A bulk donor with uniaxial chiral spin–orbit coupling, in a Zeeman field

In effective atomic units, H = ½p² + 0.2(σ_xp_x + σ_yp_y) + ½σ_zp_z − ½σ_z − 1/r, with Pauli matrices σ. Enclose E, the second level with J_z = L_z + σ_z/2 = 1/2, in the 3D continuum.

Bounds are rounded outwards (lower ones down, upper ones up). Gaps and percentages come from the printed numbers.

Without the attraction, H₀ has the lowest band ½p² − √((0.2p_x)² + (0.2p_y)² + (½p_z − 0.5)²). At its minimum the spin lies along the field, and the energy is E₀ = −0.5²/2 − 0.5 = −0.625.

Giving 0.245p² to the attraction puts its second level in this sector, n = 2, at −0.125/0.49. Then the band of H₀ − 0.245p² starts at −0.5²/1.02 − 0.5 = −38/51. Together, E ≥ −1.0003.

To prove E ≥ ε, show that H − ε has at most one negative eigenvalue. For a share t of the kinetic energy, write H − ε = [t(p² + λ²)/2 − 1/r] + W. The bracket is diagonal in the Sturmians, which are Coulomb functions with the common exponent λ and ⟨1/r⟩ = 1, here times i^ℓ. Its entries are tλn − 1, with n = radial nodes + ℓ + 1, so only the first few are negative. If W ≥ 0, then W ≥ WP(PWP)⁻¹PW for any projector P (Aronszajn), and with P on a few Sturmians that leaves a finite matrix.

Now P takes all Sturmians with n ≤ N. The upper bound is Rayleigh–Ritz's in the same shells, with its own λ, and both are checked in interval arithmetic.
N | functions | λ | t | lower | upper | gap/binding | seconds, given λ
2 | 4 | 0.9 | 0.42 | −0.89 | −0.62 | 2.1 | 0.01
3 | 9 | 0.8 | 0.37 | −0.817 | −0.706 | 0.86 | 0.009
5 | 25 | 0.8 | 0.28 | −0.765 | −0.7470 | 0.14 | 0.01
7 | 49 | 0.8 | 0.265 | −0.7551 | −0.75308 | 0.016 | 0.02
10 | 100 | 0.8 | 0.263 | −0.754074 | −0.754035 | 3.0e-4 | 0.03
14 | 196 | 0.8 | 0.26 | −0.75405753 | −0.75405740 | 1.0e-6 | 0.04
The binding energy obeys 0.12905740 ≤ E₀ − E ≤ 0.12905753, and relative gaps use its lower end. The earlier lower bound falls short of the best upper one by 191% (shared kinetic energy).

Keeping only the lowest angular momenta, at N = 10 and the same λ, with t searched afresh:
max ℓ | its weight in ψ at N = 14 (uncertified) | lower | upper
0 | 0.0752 | −1.04 | −0.62
1 | 0.2547 | −0.86 | −0.714
2 | 0.3407 | −0.799 | −0.741
3 | 0.2043 | −0.776 | −0.7497
4 | 0.0850 | −0.7633 | −0.7521

The best Ritz function's moments (uncertified) are ⟨1/r⟩ ≈ 0.257, ⟨r⟩ ≈ 5.71, ⟨σ_xp_x + σ_yp_y⟩ ≈ −0.0418, ⟨σ_zp_z⟩ ≈ −0.496 and ⟨σ_z⟩ ≈ 0.994.

Other levels, bounded the same way:
sector | level | lower | upper | level − E ≥ | ≤
J_z = −1/2 | 1 | −0.75774 | −0.75773 | −0.00369 | −0.00367
J_z = 3/2 | 1 | −0.75518 | −0.75516 | −0.00113 | −0.00110
J_z = −3/2 | 1 | −0.68338 | −0.68337 | 0.07067 | 0.07069
J_z = 1/2 | 1 | −1.13694 | −1.13692 | −0.38289 | −0.38286

Varying the Zeeman field:
Zeeman field | E₀ | binding at least | at most
0 | −0.125 | 0.16539 | 0.16541
0.25 | −0.375 | 0.13149 | 0.13150
0.5 | −0.625 | 0.12905 | 0.12906
1 | −1.125 | 0.12741 | 0.12742
2 | −2.125 | 0.12637 | 0.12638